Lowest level of a polyomino of 17 squares with attractive walls

· · A · · ·
B C D · E ·
F G H I J ·
K L M N O P
· · Q · · ·

In the union of these 17 unit squares, a particle has the energy ∫|∇ψ|² + ∮αψ², so that ∂ψ/∂n + αψ = 0 on the boundary. Here α = −1 on every wall. Bound the lowest eigenvalue λ, in the continuum. Also bound s = ∫ψ² over the walls with α = −1, for the normalized ground state.

Bounds are rounded outwards (lower ones down, upper ones up). Gaps and the bounds on s come from the printed numbers.

A constant ψ gives λ ≤ (−1×24)/17 = −24/17. Along a straight run of squares, the energy per unit probability is at least the lowest level of an interval with the same length and end coefficients.

direction | runs | length | α at the ends | level ≥
along x | A, E, Q | 1 | −1, −1 | −2.383
along x | BCD | 3 | −1, −1 | −1.170
along x | FGHIJ | 5 | −1, −1 | −1.026
along x | KLMNOP | 6 | −1, −1 | −1.010
along y | ADHMQ | 5 | −1, −1 | −1.026
along y | BFK, CGL, EJO | 3 | −1, −1 | −1.170
along y | IN | 2 | −1, −1 | −1.440
along y | P | 1 | −1, −1 | −2.383

No square's two runs are cheaper than E's, so slicing gives λ ≥ −3.553.

From above, try a piecewise bilinear ψ with these corner values:

 ·  ·  2  2  ·  ·  ·
 0  0  0  1 18 18  ·
 0  0  0  1  4  7  ·
 0  0  0  0  1  5 20
 0  0  0  1  2  7 20
 ·  ·  2  2  ·  ·  ·

Summed over A to Q, ∫|∇ψ|² = (16 + 0 + 0 + 6 + 960 + 0 + 0 + 4 + 52 + 112 + 0 + 0 + 4 + 12 + 136 + 1186 + 16)/6 = 1252/3 and ∫ψ² = (64 + 0 + 0 + 12 + 5448 + 0 + 0 + 4 + 106 + 706 + 0 + 0 + 4 + 42 + 574 + 6676 + 64)/36 = 3425/9. The integral of ψ² is 4450/3 where α = −1. So λ ≤ −9594/3425 ≤ −2.801.

Hersch's method gives each shared edge its own number p, and adds p∫ψ² over that edge to the energy on one side and −p∫ψ² on the other, which changes nothing in total. Each square then separates into intervals with these Robin coefficients at their ends (α at walls), and λ is at least the lowest square's level. The table gives each interval's two coefficients and its ground state, with rounded constants and coordinates measured within the square, and adds up the exact levels, each rounded down.

square | x ends: ground state | y ends: ground state | level ≥
A | (−1, −1): cosh(1.54x − 0.77) | (1.38, −1): sinh(0.945y + 0.84) | −2.383 − 0.894 = −3.277
B | (−1, −0.77): cosh(1.45(1−x) − 0.59) | (0.51, −1): cosh(1.09y + 0.51) | −2.090 − 1.179 = −3.269
C | (0.77, −1.42): cosh(1.47x + 0.58) | (0.67, −1): cosh(1.06y + 0.75) | −2.155 − 1.115 = −3.270
D | (1.42, −1): sinh(0.940x + 0.80) | (−0.17, −1.38): cosh(1.55y − 0.11) | −0.884 − 2.390 = −3.274
E | (−1, −1): cosh(1.54x − 0.77) | (1.38, −1): sinh(0.945y + 0.84) | −2.383 − 0.894 = −3.277
F | (−1, −0.78): cosh(1.45(1−x) − 0.60) | (−0.56, −0.51): cosh(1.08(1−y) − 0.51) | −2.101 − 1.174 = −3.275
G | (0.78, −1.24): cosh(1.29x + 0.70) | (−0.75, −0.67): cosh(1.27(1−y) − 0.59) | −1.658 − 1.608 = −3.266
H | (1.24, −1.85): cosh(1.87x + 0.80) | (0.06, 0.17): cos(0.472y − 0.13) | −3.490 + 0.222 = −3.268
I | (1.85, −1.4): sinh(1.37x + 0.96) | (0.13, −1): cosh(1.17y + 0.11) | −1.888 − 1.364 = −3.252
J | (1.4, −1): sinh(0.942x + 0.82) | (−0.16, −1.38): cosh(1.54y − 0.10) | −0.889 − 2.385 = −3.274
K | (−1, −0.79): cosh(1.45(1−x) − 0.61) | (−1, 0.56): cosh(1.08(1−y) + 0.58) | −2.113 − 1.159 = −3.272
L | (0.79, −1.43): cosh(1.48x + 0.60) | (−1, 0.75): cosh(1.04(1−y) + 0.91) | −2.179 − 1.085 = −3.264
M | (1.43, −1.02): sinh(0.964x + 0.82) | (−1.38, −0.06): cosh(1.53(1−y) − 0.039) | −0.929 − 2.335 = −3.264
N | (1.02, −1.29): cosh(1.31x + 1.0) | (−1, −0.13): cosh(1.23(1−y) − 0.11) | −1.726 − 1.523 = −3.249
O | (1.29, −1.38): cosh(1.39x + 1.7) | (−1, 0.16): cosh(1.16(1−y) + 0.14) | −1.922 − 1.348 = −3.270
P | (1.38, −1): sinh(0.945x + 0.84) | (−1, −1): cosh(1.54y − 0.77) | −0.894 − 2.383 = −3.277
Q | (−1, −1): cosh(1.54x − 0.77) | (−1, 1.38): sinh(0.945(1−y) + 0.84) | −2.383 − 0.894 = −3.277

Hence λ ≥ −3.277, set by A, E, P and Q. Subdividing tightens this. Each row below uses the optimal p on its grid for the lower bound, and Rayleigh–Ritz with piecewise biquadratic functions for the upper one. Graded parts grow as 1:3:5:… from both ends.

parts per side | numbers p | functions | lower | upper | gap/(−upper) | time
1 | 22 | 93 | −3.275 | −3.234 | 1.3% | 7 ms
2 equal | 112 | 321 | −3.257 | −3.241 | 0.49% | 20 ms
4 graded | 496 | 1185 | −3.2481 | −3.2437 | 0.14% | 40 ms
8 graded | 2080 | 4545 | −3.2454 | −3.2441 | 0.040% | 0.3 s
16 graded | 8512 | 17793 | −3.24455 | −3.24424 | 0.0096% | 0.8 s

If α = −1 is changed to β, the old ground state shows that the new level is at most −3.24424 + (β + 1)s.

β | lower | upper | hence
−1.5 | −6.0852 | −6.0846 | s ≤ 5.69
−1.1 | −3.7521 | −3.7515 | s ≤ 5.08
−0.9 | −2.7678 | −2.7672 | s ≥ 4.76
−0.5 | −1.1701 | −1.1697 | s ≥ 4.14

The best biquadratic trial state has s = 4.92, with 23.7% along the right of P, 20.4% along the top of E, 15.8% along the bottom of NOP, 14.3% along the right of EJ and 25.8% along the other twelve.